Two-dimensional LiH³⁺ at a bond length of 0.5 in a trap: a lower bound from the local energy, built term by term

An electron moves in the xz plane around two fixed nuclei on the z axis: A, of charge 3, at z = −0.25, and B, of charge 1, at z = 0.25. Its distances are a from A, b from B and r from the origin. A harmonic trap of frequency 30 is centred on the origin. E is the ground-state energy. In atomic units, without the constant Coulomb energy between A and B,
  H = −∇²/2 + V, with V = −3/a − 1/b + 450r².
A large variational calculation gives E ≈ 6.6231 (computed). The task is to prove a lower bound without a basis set.

Use the elliptic coordinates λ = 2(a + b) and μ = 2(a − b), and let p = λ² − μ², so that λ ≥ 1, −1 ≤ μ ≤ 1 and V = 225(−1 + λ² + μ²)/8 − 16λ/p + 8μ/p. The lowest state is unique and has no nodes, so it is a function of λ and μ. With Δ = ∇²,
  |∇λ|² = 16(λ² − 1)/p, |∇μ|² = 16(1 − μ²)/p, ∇λ·∇μ = 0, Δλ = 16λ/p, Δμ = −16μ/p.

The local energy of φ = exp(−S) is
  W = Hφ/φ = V + ΔS/2 − |∇S|²/2.
For any state ψ of this form, integration by parts gives ⟨ψ|H − W|ψ⟩ = ∫|∇ψ − ψ∇φ/φ|²/2 ≥ 0, so E ≥ inf W (Barta's inequality). Here S must be finite inside the region. It may have cusps, but no kink across a line, which would add a delta function to W. W is concave in the coefficients of S, so optimizing them is a convex problem with one constraint for each configuration, and only a few constraints are active. Adding a multiple of f to S changes W at the rate Δf/2 − ∇S·∇f. It can raise the best bound by at most its coefficient times the sum of these rates, weighted by the active constraints' Lagrange multipliers. Limits are for ε → 0⁺. Where W diverges, the constraint is that its leading coefficient is not negative, and the rates are those of that coefficient. The rates use the printed coefficients. Multipliers and optimized values are only computed. The multipliers add up to 1, apart from those where W diverges, and negligible ones are left out. “Proved” means that W ≥ the bound, with its denominators cleared, was verified rigorously for all configurations by Bernstein subdivision. Proved bounds are rounded down, and the gaps and their percentages come from the bounds and E as printed.

Start with S = αλ + βμ, for which
  W = −8α²(λ² − 1)/p − 8β²(1 − μ²)/p + 225(−1 + λ² + μ²)/8 + 8(α − 2)λ/p + 8(1 − β)μ/p.
With β = 0.8 and α = 2.4, E ≥ −3.5 is proved, which leaves a gap of 10 to the computed E.
At the optimum, the active constraints are:
  (1) λ = 1.11, μ = 0 (in the midplane): multiplier 0.77
  (2) λ = 1.11, μ = −1 (on the axis, 0.028 from A): multiplier 0.23
Constraint (2) lies on μ = −1, where
  W = −8α² + 225λ²/8 + 8(β − 1)/(λ² − 1) + 8(α − 2)λ/(λ² − 1).

Each new term comes from a scan of simple ones, with constants sized from the variational wave function. Every candidate in turn is added, with all the coefficients roughly optimized, and one is picked by how much of the gap it closes, with a penalty for a long Δf. The other candidates shown are sampled afterwards, favouring those that gain, but leaving out any that beat it or nearly tie. Pairs of the candidates shown are tried too, though some may be skipped. A pair is kept only if it looks clearly better than those tried that include the term picked and have no tiny coefficient. The search also tries dropping a term that it added earlier, or changing any constant in it. These tries are reported only when they are adopted.

Round 1. About 55 candidates are tried for a term γf, including these:
  f = ln(0.5 + λ²), Δf = (32(2λ² − 1)/(0.5 + λ²) + 64(λ² − λ⁴)/(0.5 + λ²)²)/p.
  f = μ²/λ, Δf = 16(2/λ − 2μ²/λ³ − 3μ²/λ)/p.
  f = 1/(1.5 + μ), Δf = (16μ/(1.5 + μ)² + 32(1 − μ²)/(1.5 + μ)³)/p.
  f = μ⁵, Δf = 80(4μ³ − 5μ⁵)/p.
One more from the sample is left out, because its weighted sum of rates is unreliable.
With all the coefficients optimized again:
  f | rates at (1), (2) | weighted sum | best γ | bound
  ln(0.5 + λ²) | −0.77, −4.1 | −1.5 | −3.3 | 0.8
  μ²/λ | 11.7, −50.3 | −2.6 | no gain (meaning under about 1% of what is left to gain)
  1/(1.5 + μ) | 8.5, −140 | −26 | −0.17 | −1.0
  μ⁵ | 0, 170 | 39 | 0.12 | −0.3
Keep ln(0.5 + λ²), so that S = αλ + βμ + γ ln(0.5 + λ²).
With γ = −3.2, β = 0.57 and α = 6.7, E ≥ 0.5 is proved, which leaves a gap of 6.1.
At the optimum, the active constraints are:
  (1) λ = 1.054, μ = −0.06 (0.25 from A): multiplier 0.65
  (2) λ = 1.44, μ = −0.1 (0.34 from A): multiplier 0.27
  (3) λ = 1.05, μ = −1 (on the axis, 0.013 from A): multiplier 0.08

Round 2. About 45 candidates are tried for a term δf, including these:
  f = μ⁵.
  f = 1/(1.2 + μ), Δf = (16μ/(1.2 + μ)² + 32(1 − μ²)/(1.2 + μ)³)/p.
  f = μ³/λ, Δf = 32(3μ/λ − μ³/λ³ − 4μ³/λ)/p.
  f = μ⁴/λ, Δf = 16(12μ²/λ − 2μ⁴/λ³ − 15μ⁴/λ)/p.
With all the coefficients optimized again:
  f | rates at (1), (2), (3) | weighted sum | best δ | bound
  μ⁵ | −0.032, −0.079, 390 | 31 | 0.11 | 2.6
  1/(1.2 + μ) | 16, 9.1, −2000 | −150 | −0.019 | 2.1
  μ³/λ | −2.5, −1.7, 250 | 18 | 0.061 | 1.2
  μ⁴/λ | 0.30, 0.33, −320 | −25 | −0.13 | 1.8
Keep μ⁵, so that S = αλ + βμ + γ ln(0.5 + λ²) + δμ⁵.
With δ = 0.1, γ = −3.3, β = 0.11 and α = 6.8, E ≥ 2.5 is proved, which leaves a gap of 4.1.
At the optimum, the active constraints are:
  (1) λ = 1.053, μ = −0.14 (0.23 from A): multiplier 0.838
  (2) λ = 1.45, μ = −0.1 (0.34 from A): multiplier 0.16
  (3) λ = 1.05, μ = −0.976 (0.019 from A): multiplier 0.002

Round 3. About 45 candidates are tried for a term ηf, including these:
  f = μ²/(1 + μ²), Δf = (32(1 − 2μ²)/(1 + μ²) + 32(6μ⁴ − 5μ²)/(1 + μ²)² + 128(μ⁴ − μ⁶)/(1 + μ²)³)/p.
  f = 1/(3 + μ), Δf = (16μ/(3 + μ)² + 32(1 − μ²)/(3 + μ)³)/p.
  f = ln(3 − μ²), Δf = (32(2μ² − 1)/(3 − μ²) + 64(μ⁴ − μ²)/(3 − μ²)²)/p.
  f = μ²/(0.1 + μ²), Δf = (32(1 − 2μ²)/(0.1 + μ²) + 32(6μ⁴ − 5μ²)/(0.1 + μ²)² + 128(μ⁴ − μ⁶)/(0.1 + μ²)³)/p.
  f = 1/(2 + λ + μ), Δf = (16(μ − λ)/(2 + λ + μ)² + 32(λ² − μ²)/(2 + λ + μ)³)/p.
  f = 1/(6 − μ), Δf = (32(1 − μ²)/(6 − μ)³ − 16μ/(6 − μ)²)/p.
  f = μ/λ, Δf = −32μ/(λ³p).
With all the coefficients optimized again:
  f | rates at (1), (2), (3) | weighted sum | best η | bound
  μ²/(1 + μ²) | 13, 7.2, −26 | 12 | 0.42 | 5.5
  1/(3 + μ) | 0.68, 0.36, −11 | 0.61 | 3.6 | 3.9
  ln(3 − μ²) | −4.9, −2.6, 42 | −4.4 | −0.35 | 3.9
  μ²/(0.1 + μ²) | 36, 41, −9.9 | 37 | no gain
  1/(2 + λ + μ) | 0.27, 2.3, −16 | 0.56 | 0.71 | 2.8
  1/(6 − μ) | 0.047, 0.021, 1.0 | 0.045 | 35 | 4.2
  μ/λ | −0.25, −1.6, 63 | −0.34 | no gain
Keep μ²/(1 + μ²), so that S = αλ + βμ + γ ln(0.5 + λ²) + δμ⁵ + ημ²/(1 + μ²).
With η = 0.4, δ = 0.068, γ = −3.3, β = 0.54 and α = 6.739, E ≥ 5.46 is proved, which leaves a gap of 1.2.
At the optimum, the active constraints are:
  (1) λ = 1.053, μ = −0.51 (0.14 from A): multiplier 0.56
  (2) λ = 1.054, μ = 0.29 (0.19 from B): multiplier 0.21
  (3) λ = 1.46, μ = −0.5 (0.24 from A): multiplier 0.2
  (4) λ = 1.055, μ = −1 (on the axis, 0.014 from A): multiplier 0.03

Round 4. About 40 candidates are tried for a term ζf, including these:
  f = μ²/λ², Δf = 32(1/λ² − 3μ²/λ⁴)/p.
  f = μ/λ.
  f = ln(3 − μ²).
  f = 1/(6 − μ).
  f = ln(λ² + μ²), Δf = 64/(λ² + μ²)².
With all the coefficients optimized again:
  f | rates at (1), (2), (3), (4) | weighted sum | best ζ | bound
  μ²/λ² | 11, 5.9, 8.3, −150 | 4.6 | 0.012 | 5.52
  μ/λ | 1.9, −13, −6.9, 86 | −0.47 | no gain
  ln(3 − μ²) | −5.9, −2.6, −2.7, 71 | −2.3 | −0.15 | 5.74
  1/(6 − μ) | 0.0633, −0.316, 0.0275, 1.44 | 0.018 | 16 | 5.79
  ln(λ² + μ²) | 13, 9.9, −30, −32 | 2.4 | 0.034 | 5.51
Keep 1/(6 − μ), so that S = αλ + βμ + γ ln(0.5 + λ²) + δμ⁵ + ημ²/(1 + μ²) + ζ/(6 − μ).
With ζ = 16, η = 0.31, δ = 0.0847, γ = −3.35, β = 0.097 and α = 6.793, E ≥ 5.76 is proved, which leaves a gap of 0.86.
At the optimum, the active constraints are:
  (1) λ = 1.054, μ = −0.48 (0.14 from A): multiplier 0.39
  (2) λ = 1.054, μ = 0.22 (0.21 from B): multiplier 0.28
  (3) λ = 1.055, μ = −0.95 (0.026 from A): multiplier 0.14
  (4) λ = 1.46, μ = 0.2 (0.32 from B): multiplier 0.1
  (5) λ = 1.46, μ = 1 (on the axis, 0.12 from B): multiplier 0.09
Constraint (5) lies on μ = 1, where
  W = 225λ²/8 + 16γ/(0.5 + λ²) + 16γλ²/((0.5 + λ²)(λ² − 1)) − 32γλ²/(0.5 + λ²)² − 4(50β + 250δ + 2ζ + 25η − 50)/(25(λ² − 1)) + 8(α − 2)λ/(λ² − 1) − 8(α + 2γλ/(0.5 + λ²))².

Round 5. About 35 candidates are tried for a term κf, including these:
  f = μ⁴, Δf = 64(3μ² − 4μ⁴)/p.
  f = ln(1.5 − μ²), Δf = (32(2μ² − 1)/(1.5 − μ²) + 64(μ⁴ − μ²)/(1.5 − μ²)²)/p.
  f = ln(0.1 + μ²), Δf = (32(1 − 2μ²)/(0.1 + μ²) + 64(μ⁴ − μ²)/(0.1 + μ²)²)/p.
  f = 1/(1.5 − μ), Δf = (32(1 − μ²)/(1.5 − μ)³ − 16μ/(1.5 − μ)²)/p.
With all the coefficients optimized again:
  f | rates at (1), (2), (3), (4), (5) | weighted sum | best κ | bound
  μ⁴ | 19, 3.7, −68, 1.6, −28 | −3.4 | −0.28 | 6.13
  ln(1.5 − μ²) | −15, −7.0, 51, −3.7, 28 | 1.5 | no gain
  ln(0.1 + μ²) | −17, −1.1, −66, 5.9, −13 | −17 | −0.010 | 5.89
  1/(1.5 − μ) | 1.8, −0.31, 5.8, −0.099, −28 | −1.1 | no gain
Keep μ⁴, so that S = αλ + βμ + γ ln(0.5 + λ²) + δμ⁵ + ημ²/(1 + μ²) + ζ/(6 − μ) + κμ⁴.
With κ = −0.28, ζ = 105, η = −0.094, δ = −0.0536, γ = −3.36, β = −2.348 and α = 6.797, E ≥ 6.11 is proved, which leaves a gap of 0.51.
At the optimum, the active constraints are:
  (1) λ = 1.054, μ = −0.09 (0.24 from A): multiplier 0.26
  (2) λ = 1.055, μ = 0.35 (0.18 from B): multiplier 0.25
  (3) λ = 1.055, μ = −0.92 (0.034 from A): multiplier 0.23
  (4) λ = 1.461, μ = −0.63 (0.21 from A): multiplier 0.23
  (5) λ = 1.055, μ = −0.63 (0.11 from A): multiplier 0.03

Round 6. Try other constants in the term μ²/(1 + μ²), written as μ²/(k + μ²):
  k = 0.2: 6.10
  k = 0.5: 6.10
  k = 3: 6.30
  k = 5: 6.38
Keep k = 5, so that S = αλ + βμ + γ ln(0.5 + λ²) + δμ⁵ + ημ²/(5 + μ²) + ζ/(6 − μ) + κμ⁴.
With κ = −0.24, ζ = 184, η = −1.966, δ = −0.016, γ = −3.36, β = −4.474 and α = 6.792, E ≥ 6.37 is proved, which leaves a gap of 0.25.

So far, S = 6.792λ − 4.474μ − 3.36 ln(0.5 + λ²) − 0.016μ⁵ − 1.966μ²/(5 + μ²) + 184/(6 − μ) − 0.24μ⁴
gives E ≥ 6.37. The gap is 2.5% of the first one. Optimized, all the terms give 6.38, and leaving out one that was added earlier would give:
  without ln(0.5 + λ²): 1.9
  without μ⁵: 6.27
  without μ²/(5 + μ²): 6.07
  without 1/(6 − μ): 5.67

The search went further. Those steps are left out, as each gained little or was not proved, but they did lead to a better bound. The best one proved is E ≥ 6.41, which leaves a gap of 0.21, and comes from
  S = 6.8154λ − 4.3007μ − 3.38 ln(0.5 + λ²) − 0.009μ⁵ − 1.849μ²/(5 + μ²) + 178/(6 − μ) − 0.24μ⁴ − 0.012 ln(1.2 + μ).